Temple and Lehmann bounds for the Cornell potential for charmonium in the p wave

In the continuum in three dimensions, H = −0.625∇² + V(r), in GeV and GeV⁻¹, for two quarks of mass 1.6, with V(r) = −0.4/r + 0.2r. Bound the lowest level E with ℓ = 1, using N-term polynomials in r times r² e^(−0.8r) or in r² times r² e^(−0.125r²) as reduced radial functions. Errors are relative to the kinetic energy.

Bounds are rounded outwards (lower ones down, upper ones up), and Temple's parameter ρ is rounded down. Errors and the gap come from the printed numbers.

Temple's bound, E ≥ ⟨H⟩ − σ²/(ρ − ⟨H⟩) with σ² = ⟨H²⟩ − ⟨H⟩², follows from (H − E)(H − ρ) ≥ 0. It needs a ρ above ⟨H⟩ and no higher than the rest of this sector's spectrum. Interval arithmetic shows V + 1.25/r² ≥ 2.1019 + 0.01775953125/sinh²(0.15r) − 1.954546875 sech²(0.15r). That Pöschl–Teller potential, a constant plus 0.625[α²s(s − 1)/sinh²(αr) − α²b(b + 1) sech²(αr)] with α = 0.15, s = 1.73 and b = 11.3, adds 0.625[−α²(b − s − 2n)²] to that constant for n nodes. It therefore has its second level at 2.1019 + 0.625[−(0.15·7.57)²] ≈ 1.2960, so take ρ = 1.29. For reference, node counting gives 0.8367284 < E < 0.8367285, with a kinetic energy near 0.380. The tables give the N-term Ritz upper bound, that state's variance and Temple bound, and Lehmann's lower bound. Brackets give errors from the middle of the node count's interval.

For u = r² e^(−0.8r), Hu/u = 1.6/r − 0.4 + 0.2r. ⟨1/r⟩ = 2/5 = 0.4 and ⟨r⟩ = 25/8 = 3.125, so ⟨H⟩ ≈ 0.865000. The square is 2.56/r² − 1.28/r + 0.8 − 0.16r + 0.04r², so ⟨H²⟩ ≈ 0.54613 − 0.51200 + 0.80000 − 0.50000 + 0.46875 ≈ 0.80288 and σ² ≈ 0.05466. Temple subtracts 0.05466/0.4250 ≈ 0.1286.
With u normalized and ru added, the matrices of 1, H and H² are S ≈ [[1, 3.125], [3.125, 11.7188]], H ≈ [[0.865, 2.69375], [2.69375, 11.1914]] and G ≈ [[0.802883, 2.33145], [2.33145, 11.3816]]. From the unrounded entries, Ritz's equation is λ² − 2.30000λ + 1.24123 ≈ 0. Lehmann's bound, the best Temple bound in the span, is the root below ρ of det(G − ρH − λ(H − ρS)), here λ² − 4.41426λ + 2.91709 ≈ 0.
N | Ritz | its σ² | its Temple bound | Lehmann
1 | 0.865 (7.4%) | 0.0547 | 0.736 (27%) | 0.736 (27%)
2 | 0.865 (7.4%) | 0.0520 | 0.742 (25%) | 0.809 (7.3%)
3 | 0.8414 (1.2%) | 0.00579 | 0.8284 (2.2%) | 0.8335 (0.85%)
4 | 0.83747 (0.20%) | 0.00417 | 0.8282 (2.2%) | 0.8338 (0.77%)
6 | 0.83686591 (0.036%) | 0.0003833172 | 0.83601 (0.19%) | 0.83647 (0.068%)
8 | 0.836741 (0.0033%) | 0.000120 | 0.83647 (0.068%) | 0.836643 (0.022%)
At N = 8 (80 ms), the Ritz state's innermost 1% of probability carries 76% of σ², and its outermost 1% carries 7%. The node count's ρ = 1.312 would take Lehmann's bound to 0.836701 (0.0072%).

For u = r² e^(−0.125r²), Hu/u = −0.4/r + 0.78125 + 0.2r − 0.0390625r². ⟨1/r⟩ = 2/(3√π) ≈ 0.376126, ⟨r⟩ = 16/(3√π) ≈ 3.00901 and ⟨r²⟩ = 10, so ⟨H⟩ ≈ 0.841977. The square is 0.16/r² − 0.625/r + 0.4503515625 + 0.34375r − 0.02103515625r² − 0.015625r³ + 0.00152587890625r⁴, so ⟨H²⟩ ≈ 0.026667 − 0.235079 + 0.450352 + 1.034348 − 0.210352 − 0.564190 + 0.213623 ≈ 0.715369 and σ² ≈ 0.006444. Temple subtracts 0.006444/0.4480 ≈ 0.01438.
Adding r²u gives S ≈ [[1, 10], [10, 140]], H ≈ [[0.841977, 8.36177], [8.36177, 137.04]] and G ≈ [[0.715369, 7.03207], [7.03207, 142.875]]. From the unrounded entries, Ritz's equation is λ² − 2.19204λ + 1.13664 ≈ 0. Lehmann's is λ² − 2.53433λ + 1.41248 ≈ 0.
N | Ritz | its σ² | its Temple bound | Lehmann
1 | 0.84198 (1.4%) | 0.006444 | 0.8275 (2.4%) | 0.8275 (2.4%)
2 | 0.84182 (1.3%) | 0.00640 | 0.8275 (2.4%) | 0.8275 (2.4%)
3 | 0.83748 (0.20%) | 0.00208 | 0.8328 (1.0%) | 0.8338 (0.77%)
4 | 0.83728 (0.15%) | 0.00170 | 0.8335 (0.85%) | 0.8339 (0.74%)
6 | 0.83690 (0.045%) | 0.000852 | 0.8350 (0.45%) | 0.8352 (0.40%)
8 | 0.836804 (0.020%) | 0.000536 | 0.8356 (0.30%) | 0.8357 (0.27%)
At N = 8 (90 ms), the Ritz state's innermost 1% of probability carries 71% of σ², and its outermost 1% carries 4%.

With ρ = 1.29, the tables give at best 0.836643 ≤ E ≤ 0.836741, a gap of 0.026%.